Bounds on ground-state correlations in the infinite-U Hubbard model on the zigzag ladder at n = 1/3

Spin-½ electrons move on an infinite one-dimensional lattice, and the operators c are projected so that no site is doubly occupied. The bonds are of two types:
  α (first neighbours): j–(j+1), with t = 1
  β (second neighbours): j–(j+2), with t = 0.8
Each site has four bonds.

  H = −Σ_bonds t T_ij,

with T_ij = Σ_σ (c†_iσ c_jσ + h.c.) and n_i = n_i↑ + n_i↓. There are n = 1/3 electrons per site, and e is the ground-state energy per site. What can be proved about ⟨S_0·S_2⟩ and ⟨T_02⟩, with S_i the spin at i, and about other local means, in any ground state averaged over the translations and point symmetries of H?

Bounds and proved ranges are rounded outwards (lower ends down, upper ends up). Percentages and ratios come from the printed numbers.

Averaging also over spin rotations changes none of the means bounded here. The state's expectation values (moments) have the given density, and obey four more kinds of constraint. Minimizing and maximizing a mean over all symmetric moments that do so is a semidefinite program, whose dual certifies the range.

Positivity: ⟨O†O⟩ ≥ 0 for every O on one bond, and for all linear combinations of the following. Operators are taken from windows: those of radius 0 to 4, counted in bonds, around the sites 0 1 hold 2, 6, 10, 14 and 18 sites. The largest supplies c_i. That of radius 1 supplies S_i; n_i; c†_i c_j; c_i c_j; ñ_i c_j; S_i c_j; S_i S_j; S_i c_l; ñ_i c_l. Here a pair i, j is a bond; l is two bonds from i; ñ_i = n_i − 2/3. Adjoints and all spin components are included. Positivity is also imposed for all O on the sites 0 1 2 3 4. These involve 540 moments and give e ≥ −0.9081.

Energy: a ground state lies below every trial state. Uncorrelated sites, filled at random, have energy 0. A Fermi sea with one fixed spin direction on each site (a net spin of 0.17 per site) gives e ≤ −0.7718. Matrix-product states of bond dimension 16, 40 and 100 give e ≤ −0.8689, −0.8727 and −0.8734. So the moments' energy is held below −0.8734.

Stationarity: ⟨[H, O]⟩ = 0 for every number-conserving O. A search among O of low degree gave eight independent equations with no new moments, raising the bound to −0.9080.

Stability: the state is a ground state of H − μN for some chemical potential μ, so ⟨O†[H − μN, O]⟩ ≥ 0. This is imposed for linear combinations of one-site operators from the window of radius 1. Since μ is unknown, they have to conserve N. For Hermitian O it is the sum rule ⟨[O, [H, O]]⟩ ≥ 0:
  O = n_0 gives 2⟨T_01⟩ + 1.6⟨T_02⟩ ≥ 0.

The table has the proved ranges as constraints are added, and then as some are weakened again.
constraints | ⟨S_0·S_2⟩ | ⟨T_02⟩ | seconds
single bonds and energy | −0.1531 to 0.0511 | 0.258 to 0.667 | <0.1
positivity and energy | −0.0579 to 0.0024 | 0.374 to 0.509 | 3
+ stationarity | −0.0476 to −0.0019 | 0.386 to 0.484 | 3
+ stability | −0.0476 to −0.0019 | 0.386 to 0.484 | 3
all four, with the mean-field ceiling −0.7718 | −0.0683 to 0.0263 | 0.272 to 0.543 | 3
no energy ceiling | −0.1667 to 0.0834 | −0.146 to 0.602 | 2
no energy ceiling and no stability | −0.1667 to 0.0834 | −0.606 to 0.602 | 2
For ⟨S_0·S_2⟩, stationarity narrows the range by 24%. With no ceiling it is 5.5 times as wide. For ⟨T_02⟩, stationarity narrows the range by 27%. With no ceiling it is 7.6 times as wide, and there stability cuts 38% of the range.

With all constraints, the proved ranges are these, beside uncertified values.
mean | bonds apart | proved range | best trial state | mean field
⟨T_02⟩ | 1 | 0.386 to 0.484 | 0.433 | 0.276
⟨T_01⟩ | 1 | 0.486 to 0.565 | 0.527 | 0.551
⟨T_04⟩ | 2 | −0.014 to 0.293 | 0.190 | −0.138
⟨T_03⟩ | 2 | 0.159 to 0.368 | 0.298 | 0.000
⟨T_05⟩ | 3 | −0.137 to 0.185 | 0.084 | −0.110
⟨S_0·S_2⟩ | 1 | −0.0476 to −0.0019 | −0.0321 | 0.0230
⟨S_0·S_1⟩ | 1 | −0.048 to −0.006 | −0.037 | 0.009
⟨S_0·S_4⟩ | 2 | −0.070 to 0.018 | −0.014 | 0.027
⟨S_0·S_3⟩ | 2 | −0.068 to 0.000 | −0.032 | 0.028
⟨S_0·S_5⟩ | 3 | −0.130 to 0.108 | −0.0005 | 0.027
⟨n_0 n_1⟩ | 1 | 0.036 to 0.075 | 0.060 | 0.035
⟨n_0 n_2⟩ | 1 | 0.059 to 0.089 | 0.079 | 0.092
⟨n_0 n_3⟩ | 2 | 0.081 to 0.122 | 0.104 | 0.111
⟨n_0 n_4⟩ | 2 | 0.051 to 0.155 | 0.106 | 0.106
⟨n_0 n_5⟩ | 3 | 0.008 to 0.184 | 0.109 | 0.108

The sign of the spin correlation is antiferromagnetic for ⟨S_0·S_2⟩ and ⟨S_0·S_1⟩, and left open for ⟨S_0·S_4⟩, ⟨S_0·S_3⟩ and ⟨S_0·S_5⟩. The ranges prove, for instance, ⟨T_01⟩ > ⟨T_02⟩. They exclude the mean-field value of 9 of these means. The energy itself is known to 4.0% of the 0.8734 gained over the uncorrelated sites: −0.9080 ≤ e ≤ −0.8734.